Levels of a shifted logarithmic potential in two dimensions, bounded by its classical partition function

In the continuum in two dimensions, H = −∇² + V(r) (ħ = 1, mass ½), with V(r) = 0.5 ln(1 + r). Bound the lowest level E for |m| = 0, 1, 2, 3, 5, 6 and 8, from integrals of the Boltzmann factor e^(−tV). Errors, in brackets, are relative to the kinetic energy.

Bounds are rounded outwards (lower ones down, upper ones up). Errors come from the printed numbers, unless stated otherwise.

Dividing out r^|m| makes each of these levels a ground state in D = 2 + 2|m| dimensions. There the classical partition function is Z = cJ/t^(D/2), with J = ∫r^(D−1) e^(−tV) dr and c = 2^(1−D)/Γ(D/2). Golden–Thompson gives e^(−tE) ≤ Z for every t (Symanzik's bound). One can instead bound the kinetic energy by the density's entropy (log-Sobolev), and then use Gibbs' variational principle. That raises the bound to E ≥ (D ln(e/2) − ln Z)/t, which is exact for an oscillator. For comparison, Hardy's inequality gives E ≥ min[V + 0.25(D − 2)²/r²]. From above, ψ = e^(−tV/2) has the energy ⟨V⟩ + 0.25t²⟨V′²⟩, where V′ = 0.5/(1 + r). Integrals are enclosed in interval arithmetic, and errors are measured from the middle of a validated node count's interval.

For m = 0, D = 2, c = 1/2 and 0.7048 < E < 0.7049, with a kinetic energy near 0.159.
- Symanzik, at t = 7.7: J ≈ 0.1897 and ln Z ≈ −4.397, so E ≥ 0.571 (84%).
- Log-Sobolev, at t = 7.1: J ≈ 0.25300, so tE is at least about 0.6137 + 4.0276, and E ≥ 0.653 (33%). Numerically, Gibbs' step causes 88% of the unrounded error.
- The trial state, at t = 6: ⟨V⟩ ≈ 0.7500 and ⟨V′²⟩ ≈ 0.0416667, so E ≤ 1.126 (265%).

The log-Sobolev bound in the other sectors:
|m| | c | t | J | ln Z | lower
1 | 1/8 | 11 | 0.10159 | −9.1620 | 0.944 (27%)
2 | 1/64 | 15 | 0.056832 | −15.1507 | 1.132 (23%)
3 | 1/768 | 19 | 0.037442 | −21.7065 | 1.271 (20%)
5 | 1/245760 | 27 | 0.020681 | −36.0657 | 1.472 (17%)
6 | 1/5898240 | 31 | 0.016481 | −43.7336 | 1.549 (15%)
8 | 1/5284823040 | 39 | 0.011370 | −59.8369 | 1.675 (13%)

The other two lower bounds, the trial state's upper bound, and the true level with its uncertified kinetic energy:
|m| | Hardy | Symanzik | trial state | E between | ⟨T⟩
1 | 0.785 (108%) | 0.837 (82%) | 1.459 (236%) | 0.9967 and 0.9968 | 0.196
2 | 1.049 (62%) | 1.013 (79%) | 1.663 (227%) | 1.1813 and 1.1814 | 0.212
3 | 1.220 (44%) | 1.145 (77%) | 1.809 (223%) | 1.3161 and 1.3162 | 0.221
5 | 1.447 (27%) | 1.337 (75%) | 2.016 (220%) | 1.5099 and 1.5100 | 0.230
6 | 1.531 (23%) | 1.412 (74%) | 2.095 (219%) | 1.5845 and 1.5846 | 0.233
8 | 1.666 (17%) | 1.535 (73%) | 2.223 (218%) | 1.7068 and 1.7069 | 0.237

Hardy beats Symanzik for |m| = 2, 3, 5, 6 and 8, but never beats log-Sobolev here.